Four strictly correlated electrons in a Gaussian cloud

In continuous three-dimensional space, four electrons have a density ρ ∝ exp(−r²). Pairs at distance d repel with w = 1/√(d² + 0.25). V is the least mean repulsion of any plan, a joint distribution of the 4 positions with density ρ.

Bounds on V are rounded outwards (lower ones down, upper ones up), and percentages come from the printed numbers.

A first bound uses only ∫r²ρ = 4·1.5 = 6. As Σ_{i<j} d² = 4Σ|r_i|² − |Σr_i|², the mean d² of the 6 pairs is at most (2/3)·6 = 4, and since w is falling and convex in d², V is at least 6 times w at that d²: V ≥ 2.91.

Upper bounds. The mean number N(r) within r is 1, 2, … at r = 0.779, 1.09, 1.43. Cut ρ into 1600 thin shells of equal weight, deal them into 400 equally likely configurations, optimize each one's angles and rotate it at random. Placing electrons at N(r) = t, 1 + t, 2 + t, … for 0 < t < 1 gives V ≤ 3.24258, the zigzag t, 2 − t, 2 + t, 4 − t gives 3.20758, and annealing the deal gives 3.20491 (3 s).

Lower bounds. Suppose w ≥ g = u(r) + u(r′) + Σ_{l≤L} K_l(r, r′) P_l(cos θ) at all radii and mutual angles θ, where each kernel K_l is positive semidefinite. Summed over all pairs and self-pairs, its term is a sum of squared multipole moments, which average at least those of ρ (zero for l > 0). So V ≥ 3∫ρu + ½∬ρρK₀ − ½Σ∫ρK_l(r, r). A semidefinite program finds g in 18 radial splines, and interval arithmetic checks it everywhere, lowering it slightly where needed. Gaps to the best plan are relative to its repulsion:
L | unknowns | V ≥ | gap | time | g at r = r′ = 1.1
0 | 171 | 2.73704 | 15% | 5 s | 0.443
1 | 342 | 3.20459 | 0.010% | 7 s | 0.598 + 0.185 cos θ
2 | 513 | 3.20460 | 0.0097% | 7 s | 0.598 + 0.185 cos θ
3 | 684 | no gain | 0.0097% | 7 s | 0.598 + 0.184 cos θ
Terms of g under 0.0005 in size are left out.

So 3.20460 ≤ V ≤ 3.20491. What follows is uncertified.

The bound's derivative approximates the Kantorovich potential v = δV/δρ; a trap −v would balance the repulsion. The last three columns are averages over the best plan, for an electron at r and for the count within r:
r | N(r) | ρ | v − v(2) | outward force | distance to nearest neighbour | count's variance
0.42 | 0.20 | 0.60 | 1.06 | 0.61 | 1.4 | 0.16
0.63 | 0.60 | 0.48 | 0.913 | 0.74 | 1.4 | 0.24
0.78 | 1.00 | 0.39 | 0.798 | 0.78 | 1.4 | 0.16
0.91 | 1.41 | 0.31 | 0.697 | 0.77 | 1.4 | 0.46
1 | 1.71 | 0.26 | 0.628 | 0.76 | 1.4 | 0.66
1.1 | 2.04 | 0.21 | 0.552 | 0.74 | 1.4 | 0.78
1.3 | 2.65 | 0.13 | 0.409 | 0.69 | 1.5 | 0.52
1.4 | 2.92 | 0.10 | 0.341 | 0.66 | 1.5 | 0.20
1.6 | 3.35 | 0.056 | 0.215 | 0.60 | 1.7 | 0.23
2 | 3.82 | 0.013 | 0 | 0.48 | 2.2 | 0.15

How closely the rounded series for g follow w at r = r′ = 1.1:
θ | w | L = 1 | L = 2
15° | 1.734 | 0.777 | 0.777
30° | 1.320 | 0.758 | 0.758
45° | 1.021 | 0.729 | 0.729
60° | 0.828 | 0.691 | 0.691
75° | 0.700 | 0.646 | 0.646
90° | 0.612 | 0.598 | 0.598
105° | 0.551 | 0.550 | 0.550
120° | 0.508 | 0.506 | 0.506
150° | 0.458 | 0.438 | 0.438
180° | 0.443 | 0.413 | 0.413

Each program's dual is a relaxed pair distribution. In any plan 4 + 2⟨Σ_{i<j} P_l(cos θ)⟩ is a mean square, but these distributions need to keep it nonnegative only for l ≤ L:
l | L = 1 | L = 2 | plan
1 | 0.1 | 0.1 | 0.1
2 | 0.1 | 0.1 | 0.1
3 | 8 | 8 | 8
4 | 4 | 4 | 4
5 | 0.8 | 0.8 | 0.8
6 | 6 | 6 | 6

Some of the plan's configurations, as radii and angles from the outermost, with their repulsion before rounding:
1.5 at 0°, 1.3 at 114°, 1.3 at 113°, 0.33 at 100°: repulsion 3.17
1.6 at 0°, 1.2 at 111°, 1.2 at 110°, 0.49 at 98°: repulsion 3.23
1.8 at 0°, 1.1 at 109°, 1.0 at 107°, 0.59 at 96°: repulsion 3.25
1.9 at 0°, 1.0 at 107°, 0.92 at 104°, 0.67 at 96°: repulsion 3.21
2.0 at 0°, 0.91 at 104°, 0.89 at 103°, 0.74 at 98°: repulsion 3.20